Envelope bounds from Coulomb and oscillator tangents

(a) A particle in three dimensions has H = −∇² + V with V = r² + 8 ln(r² + 1) − 1/(2√(r² + 1)) (ħ²/2m = 1). E(n, ℓ) is the level with n radial nodes and angular momentum ℓ. Enclose E(0, 8), E(1, 0) and E(2, 1).
(b) As in (a), with V = r² + 8 ln(r² + 2) − 1/(2√(r² + 4)).
(c) As in (a), with V = r² + 8 ln(r² + 4) − 1/(2√(r² + 16)).

Bounds are rounded outwards (lower ones down, upper ones up). Percentage gaps come from the rounded numbers as printed.

(a) Here V′ = 2r + 16r/(r² + 1) + r/(2(r² + 1)^(3/2)), and
  (r²V′)′ = 16r²(r² + 3)/(r² + 1)² + 6r² + 3r²/(2(r² + 1)^(5/2)) ≥ 0
  (V′/r)′ = −32r/(r² + 1)² − 3r/(2(r² + 1)^(5/2)) ≤ 0
So V is convex in −1/r and concave in r². It lies above each tangent A − Z/r, with levels A − Z²/(2n + 2ℓ + 2)², and below each tangent B + ω²r², with levels B + ω(4n + 2ℓ + 3).

E(0, 8). The best Coulomb contact solves r³V′ = 162, near r = 2.48. At r = 5/2, Z = r²V′ = 7625/116 + 125√29/1682 and A = V + rV′ = 3775/116 − 4√29/841 + 8 ln(29/4), so E ≥ 3775/116 − 4√29/841 + 8 ln(29/4) − (7625/2088 + 125√29/30276)² > 34.86. For the oscillator r³V′ = 361/2 near 2.57. At r = 5/2, ω² = V′/(2r) = 61/29 + 2√29/841 and B = V − rV′/2 = −200/29 − 83√29/1682 + 8 ln(29/4), so E ≤ −200/29 − 83√29/1682 + 8 ln(29/4) + 19√(61/29 + 2√29/841) < 36.33.

E(1, 0). The best Coulomb contact solves r³V′ = 8, near r = 0.928. At r = 1, Z = r²V′ = 10 + √2/8 and A = V + rV′ = 11 − √2/8 + 8 ln 2, so E ≥ 11 − √2/8 + 8 ln 2 − (5/2 + √2/32)² > 9.89. For the oscillator r³V′ = 49/2 near 1.33. At r = 4/3, ω² = V′/(2r) = 1967/500 and B = V − rV′/2 = 8 ln(25/9) − 1379/250, so E ≤ 8 ln(25/9) − 1379/250 + 7√(1967/500) < 16.55.

E(2, 1). The best Coulomb contact solves r³V′ = 32, near r = 1.45. At r = 3/2, Z = r²V′ = 1215/52 + 27√13/338 and A = V + rV′ = 927/52 − 4√13/169 + 8 ln(13/4), so E ≥ 927/52 − 4√13/169 + 8 ln(13/4) − (1215/416 + 27√13/2704)² > 18.42. For the oscillator r³V′ = 169/2 near 2.00. At r = 2, ω² = V′/(2r) = 13/5 + √5/100 and B = V − rV′/2 = −32/5 − 7√5/50 + 8 ln 5, so E ≤ −32/5 − 7√5/50 + 8 ln 5 + 13√(13/5 + √5/100) < 27.22.

The bounds, and their gap as a share of the state's kinetic energy, are
level | lower | upper | numerical (uncertified) | kinetic energy (uncertified) | gap
E(0, 8) | 34.86 | 36.33 | 35.977 | 13.6 | 11%
E(1, 0) | 9.89 | 16.55 | 15.541 | 6.41 | 104%
E(2, 1) | 18.42 | 27.22 | 25.554 | 9.90 | 89%

(b) Here V′ = 2r + 16r/(r² + 2) + r/(2(r² + 4)^(3/2)), and
  (r²V′)′ = 16r²(r² + 6)/(r² + 2)² + 6r² + 6r²/(r² + 4)^(5/2) ≥ 0
  (V′/r)′ = −32r/(r² + 2)² − 3r/(2(r² + 4)^(5/2)) ≤ 0
So V is convex in −1/r and concave in r².

E(0, 8). The best Coulomb contact solves r³V′ = 162, near r = 2.54. At r = 5/2, Z = r²V′ = 8125/132 + 125√41/3362 and A = V + rV′ = 4075/132 − 16√41/1681 + 8 ln(33/4), so E ≥ 4075/132 − 16√41/1681 + 8 ln(33/4) − (8125/2376 + 125√41/60516)² > 35.90. For the oscillator r³V′ = 361/2 near 2.62. At r = 8/3, ω² = V′/(2r) = 309107/164000 and B = V − rV′/2 = 8 ln(82/9) − 132059/20500, so E ≤ 8 ln(82/9) − 132059/20500 + 19√(309107/164000) < 37.32.

E(1, 0). The best Coulomb contact solves r³V′ = 8, near r = 1.02. At r = 1, Z = r²V′ = 22/3 + √5/50 and A = V + rV′ = 25/3 − 2√5/25 + 8 ln 3, so E ≥ 25/3 − 2√5/25 + 8 ln 3 − (11/6 + √5/200)² > 13.54. For the oscillator r³V′ = 49/2 near 1.42. At r = 3/2, ω² = V′/(2r) = 6159/2125 and B = V − rV′/2 = 8 ln(17/4) − 19003/4250, so E ≤ 8 ln(17/4) − 19003/4250 + 7√(6159/2125) < 19.03.

E(2, 1). The best Coulomb contact solves r³V′ = 32, near r = 1.54. At r = 3/2, Z = r²V′ = 166293/8500 and A = V + rV′ = 128287/8500 + 8 ln(17/4), so E ≥ 128287/8500 + 8 ln(17/4) − (166293/68000)² > 20.68. For the oscillator r³V′ = 169/2 near 2.07. At r = 2, ω² = V′/(2r) = 7/3 + √2/128 and B = V − rV′/2 = −16/3 − 5√2/32 + 8 ln 6, so E ≤ −16/3 − 5√2/32 + 8 ln 6 + 13√(7/3 + √2/128) < 28.69.

The bounds, and their gap as a share of the state's kinetic energy, are
level | lower | upper | numerical (uncertified) | kinetic energy (uncertified) | gap
E(0, 8) | 35.90 | 37.32 | 37.053 | 13.0 | 11%
E(1, 0) | 13.54 | 19.03 | 18.438 | 5.70 | 96%
E(2, 1) | 20.68 | 28.69 | 27.590 | 9.29 | 86%

(c) Here V′ = 2r + 16r/(r² + 4) + r/(2(r² + 16)^(3/2)), and
  (r²V′)′ = 16r²(r² + 12)/(r² + 4)² + 6r² + 24r²/(r² + 16)^(5/2) ≥ 0
  (V′/r)′ = −32r/(r² + 4)² − 3r/(2(r² + 16)^(5/2)) ≤ 0
So V is convex in −1/r and concave in r².

E(0, 8). The best Coulomb contact solves r³V′ = 162, near r = 2.61. At r = 8/3, Z = r²V′ = 44032/675 + 4√13/169 and A = V + rV′ = 2368/75 − 27√13/1352 + 8 ln(100/9), so E ≥ 2368/75 − 27√13/1352 + 8 ln(100/9) − (22016/6075 + 2√13/1521)² > 37.59. For the oscillator r³V′ = 361/2 near 2.69. At r = 8/3, ω² = V′/(2r) = 43/25 + 27√13/43264 and B = V − rV′/2 = −128/25 − 45√13/1352 + 8 ln(100/9), so E ≤ −128/25 − 45√13/1352 + 8 ln(100/9) + 19√(43/25 + 27√13/43264) < 38.96.

E(1, 0). The best Coulomb contact solves r³V′ = 8, near r = 1.12. At r = 6/5, Z = r²V′ = 18144/2125 + 27√109/23762 and A = V + rV′ = 3636/425 − 125√109/11881 + 8 ln(136/25), so E ≥ 3636/425 − 125√109/11881 + 8 ln(136/25) − (4536/2125 + 27√109/95048)² > 17.42. For the oscillator r³V′ = 49/2 near 1.52. At r = 3/2, ω² = V′/(2r) = 57/25 + 2√73/5329 and B = V − rV′/2 = −72/25 − 155√73/10658 + 8 ln(25/4), so E ≤ −72/25 − 155√73/10658 + 8 ln(25/4) + 7√(57/25 + 2√73/5329) < 22.24.

E(2, 1). The best Coulomb contact solves r³V′ = 32, near r = 1.64. At r = 3/2, Z = r²V′ = 1539/100 + 27√73/10658 and A = V + rV′ = 1251/100 − 64√73/5329 + 8 ln(25/4), so E ≥ 1251/100 − 64√73/5329 + 8 ln(25/4) − (1539/800 + 27√73/85264)² > 23.35. For the oscillator r³V′ = 169/2 near 2.16. At r = 2, ω² = V′/(2r) = 2 + √5/800 and B = V − rV′/2 = −4 − 11√5/200 + 8 ln 8, so E ≤ −4 − 11√5/200 + 8 ln 8 + 13√(2 + √5/800) < 30.92.

The bounds, and their gap as a share of the state's kinetic energy, are
level | lower | upper | numerical (uncertified) | kinetic energy (uncertified) | gap
E(0, 8) | 37.59 | 38.96 | 38.781 | 12.4 | 11%
E(1, 0) | 17.42 | 22.24 | 21.940 | 5.06 | 95%
E(2, 1) | 23.35 | 30.92 | 30.261 | 8.65 | 88%